Handy–Bessis bounds for the well x⁶ + 0.1x⁴

A particle on the whole line has H = p² + V, with V = x⁶ + 0.1x⁴ and ħ = 2m = 1. Bound the lowest level, E₀.

Bounds, including derived ones, are rounded outwards (lower ones down, upper ones up). Widths come from the printed numbers.

The lowest state has no node, so μₜ = ∫xᵗψ dx are the moments of a positive measure. For a test function h, (H − E)h = R with
  R = −h″ + (x⁶ + 0.1x⁴ − E)h.
At E = E₀, ∫Rψ dx = 0. Taking h = xᵗ for even t gives
  μₜ₊₆ + 0.1μₜ₊₄ − Eμₜ − t(t − 1)μₜ₋₂ = 0
With μ₀ = 1, in terms of E, μ₂ and μ₄,
  μ₆ = E − 0.1μ₄
  μ₈ = 2 − 0.1E + Eμ₂ + 0.01μ₄
  μ₁₀ = −0.2 + 0.01E + 12μ₂ − 0.1Eμ₂ − 0.001μ₄ + Eμ₄
  μ₁₂ = (200 − 10E + 10000E² − 12000μ₂ + 100Eμ₂ + 300001μ₄ − 2000Eμ₄)/10000
  μ₁₄ = (−200 + 5800010E − 20000E² + 12000μ₂ − 100Eμ₂ + 100000E²μ₂ − 860001μ₄ + 3000Eμ₄)/100000

Their Hankel matrix must be positive. For instance,
  μ₂μ₆ − μ₄² = Eμ₂ − 0.1μ₂μ₄ − μ₄² ≥ 0
  μ₄μ₈ − μ₆² = −E² + 2μ₄ + 0.1Eμ₄ + Eμ₂μ₄ ≥ 0
Where that fails, some h has R > 0, which the integral above forbids at E₀. At E = 0.9,
  h = x⁴ − 7x² + 13.4
  h″ = 12x² − 14
  R = x¹⁰ − 6.9x⁸ + 12.7x⁶ + 0.44x⁴ − 5.7x² + 1.94
R is positive, with minimum 0.36 at x ≈ ±0.667. As h > 0 too, the local energy E + R/h exceeds E, and E₀ > 0.9 (Barta).
At E = 1.5,
  h = x⁶ − 15x⁴ + 75x² − 104
  h″ = 30x⁴ − 180x² + 150
  R = x¹² − 14.9x¹⁰ + 73.5x⁸ − 98x⁶ − 17.9x⁴ + 67.5x² + 6
R is positive, with minimum 6.0 at x = 0. Here h changes sign at x ≈ ±1.50. Kept only where h < 0, so that hR < 0, the test function is a trial state of energy below E, so E₀ < 1.5.
The table has the best bounds found as more moments are used, each with an exactly checked h. Diagonalization guides the search for E. The interval's width is relative to the first excitation energy, E₁ − E₀ ≈ 3.25.

moments up to | largest parity block | E₀ | width | seconds
x⁶ | 2 | ≥ −0.1 | — | 0.02
x⁸ | 3 | ≥ −0.1 | — | 0.03
x¹⁰ | 3 | ≥ 0.98 | — | 0.03
x¹² | 4 | [1.03, 1.39] | 0.11 | 0.03
x¹⁴ | 4 | [1.03, 1.204] | 0.054 | 0.04
x¹⁶ | 5 | [1.134, 1.204] | 0.022 | 0.05
x²⁰ | 6 | [1.154, 1.1708] | 0.0052 | 0.05
x²⁴ | 7 | [1.1682, 1.1704] | 6.8×10⁻⁴ | 0.06
x²⁸ | 8 | [1.16873, 1.16895] | 6.8×10⁻⁵ | 0.08
x³² | 9 | [1.168817, 1.1688544] | 1.2×10⁻⁵ | 0.09
x⁴⁰ | 11 | [1.16884921, 1.16884982] | 1.9×10⁻⁷ | 0.1

Any positive factor may multiply both the measure and the test function, which changes the recursion. With moments up to x¹², and factors scaled to the diagonalized state's size:

factor | E₀ | width
exp(−0.3x²) | [1.11, 1.50] | 0.12
exp(−x²) | [0.97, 1.23] | 0.080
exp(−2x²) | [1.135, 1.48] | 0.11
exp(−0.2x⁴) | [0.94, 1.26] | 0.098
exp(−0.5x⁴) | ≤ 1.47 | —
exp(−1.4x⁴) | ≤ 1.9 | —

With the factor exp(−x²),
  R = −h″ + 4xh′ + (x⁶ + 0.1x⁴ − 4x² + 2 − E)h
  μₜ₊₆ + 0.1μₜ₊₄ − 4μₜ₊₂ + [2(2t + 1) − E]μₜ − t(t − 1)μₜ₋₂ = 0
At E = 1.14,
  h = x⁸ − 6x⁶ + 25x² + 59.2
  h′ = 8x⁷ − 36x⁵ + 50x
  h″ = 56x⁶ − 180x⁴ + 50
  R = x¹⁴ − 5.9x¹² − 4.6x¹⁰ + 81.86x⁸ − 143.46x⁶ + 85.92x⁴ − 15.3x² + 0.912
R is positive, with minimum 0.082 at x ≈ ±0.352. Also h > 0, so E₀ > 1.14.
At E = 1.24,
  h = x⁶ + x⁴ − 6x² − 15
  h′ = 6x⁵ + 4x³ − 12x
  h″ = 30x⁴ + 12x² − 12
  R = x¹² + 1.1x¹⁰ − 9.9x⁸ + 5.16x⁶ + 9.26x⁴ − 4.56x² + 0.6
R is positive, with minimum 0.077 at x ≈ ±0.477. Here h changes sign at x ≈ ±1.70, so E₀ < 1.24.

moments up to | E₀ with this factor | width | seconds
x⁶ | ≥ −1.0 | — | 0.02
x⁸ | [0.95, 2.5] | 0.48 | 0.03
x¹⁰ | [0.95, 1.37] | 0.13 | 0.03
x¹² | [0.97, 1.23] | 0.080 | 0.04
x¹⁴ | [1.147, 1.23] | 0.026 | 0.04
x¹⁶ | [1.160, 1.193] | 0.010 | 0.04
x²⁰ | [1.1665, 1.1701] | 0.0011 | 0.06
x²⁴ | [1.16871, 1.16904] | 1.0×10⁻⁴ | 0.06
x²⁸ | [1.168836, 1.168873] | 1.1×10⁻⁵ | 0.07
x³² | [1.1688450, 1.1688503] | 1.6×10⁻⁶ | 0.09
x⁴⁰ | [1.16884950, 1.16884959] | 2.8×10⁻⁸ | 0.1

E₀ is concave in the coefficient of x⁴ in V, with slope ⟨x⁴⟩. The same method gives E₀ ≥ 1.16171 at 0.07 and E₀ ≥ 1.1759266 at 0.13. The chords to E₀ ≤ 1.16884959 at 0.1 put ⟨x⁴⟩ in [0.2359, 0.2380], and diagonalization gives 0.2369.

Perturbation theory about the oscillator 4x², whose lowest state is exp(−x²), multiplies that state by 1 + h₁ + h₂ + …, with
  h₁ = (717x² − 162x⁴ − 80x⁶)/1920
  h₂ = (409167x² + 444141x⁴ − 145716x⁶ − 17196x⁸ + 37440x¹⁰ + 6400x¹²)/7372800
Its partial sums, of the terms as rounded, compare with the best bounds on E₀ as follows.

order | energy term | sum | (sum − nearer bound)/(E₁ − E₀)
0 and 1 | 401/320 ≈ 1.2531 | 1.2531 | 0.026
2 | ≈ −0.1110 | 1.1421 | −0.0082
3 | ≈ 0.1784 | 1.3205 | 0.047
4 | ≈ −1.2266 | 0.0939 | −0.33
5 | ≈ 12.2233 | 12.3172 | 3.4
6 | ≈ −172.0014 | −159.6842 | −49

Let E* be the lowest level for odd states. With test functions x exp(−x²) h,
  R = −h″ + (4x − 2x⁻¹)h′ + (x⁶ + 0.1x⁴ − 4x² + 6 − E)h
  μₜ₊₆ + 0.1μₜ₊₄ − 4μₜ₊₂ + [2(2t + 3) − E]μₜ − t(t + 1)μₜ₋₂ = 0
  μ₆ = −6 + E + 4μ₂ − 0.1μ₄
  μ₈ = 6.6 − 0.1E − 14.4μ₂ + Eμ₂ + 4.01μ₄
  μ₁₀ = −24.66 + 4.01E + 37.44μ₂ − 0.1Eμ₂ − 22.801μ₄ + Eμ₄
At E = 4.38,
  h = x⁸ − 4.5x⁶ − 3x⁴ + 14.7x² + 55.7
  h′ = 8x⁷ − 27x⁵ − 12x³ + 29.4x
  h″ = 56x⁶ − 135x⁴ − 36x² + 29.4
  R = x¹⁴ − 4.4x¹² − 7.45x¹⁰ + 66.02x⁸ − 118.12x⁶ + 82.91x⁴ − 21.386x² + 2.034
R is positive, with minimum 0.23 at x ≈ ±0.455. Also h > 0, so E* > 4.38.
At E = 4.48,
  h = x¹⁰ − 13x⁸ + 45x⁶ + 20x⁴ − 113x² − 436
  h′ = 10x⁹ − 104x⁷ + 270x⁵ + 80x³ − 226x
  h″ = 90x⁸ − 728x⁶ + 1350x⁴ + 240x² − 226
  R = x¹⁶ − 12.9x¹⁴ + 39.7x¹² + 118.02x¹⁰ − 836.76x⁸ + 1557.1x⁶ − 1131.2x⁴ + 268.24x² + 15.28
R is positive, with minimum 5.4 at x ≈ ±0.841. Here h changes sign at x ≈ ±1.99, so E* < 4.48.
Moments up to x⁴⁰ put E* in [4.41544459, 4.41544478], and E* − E₀ in [3.24659500, 3.24659528].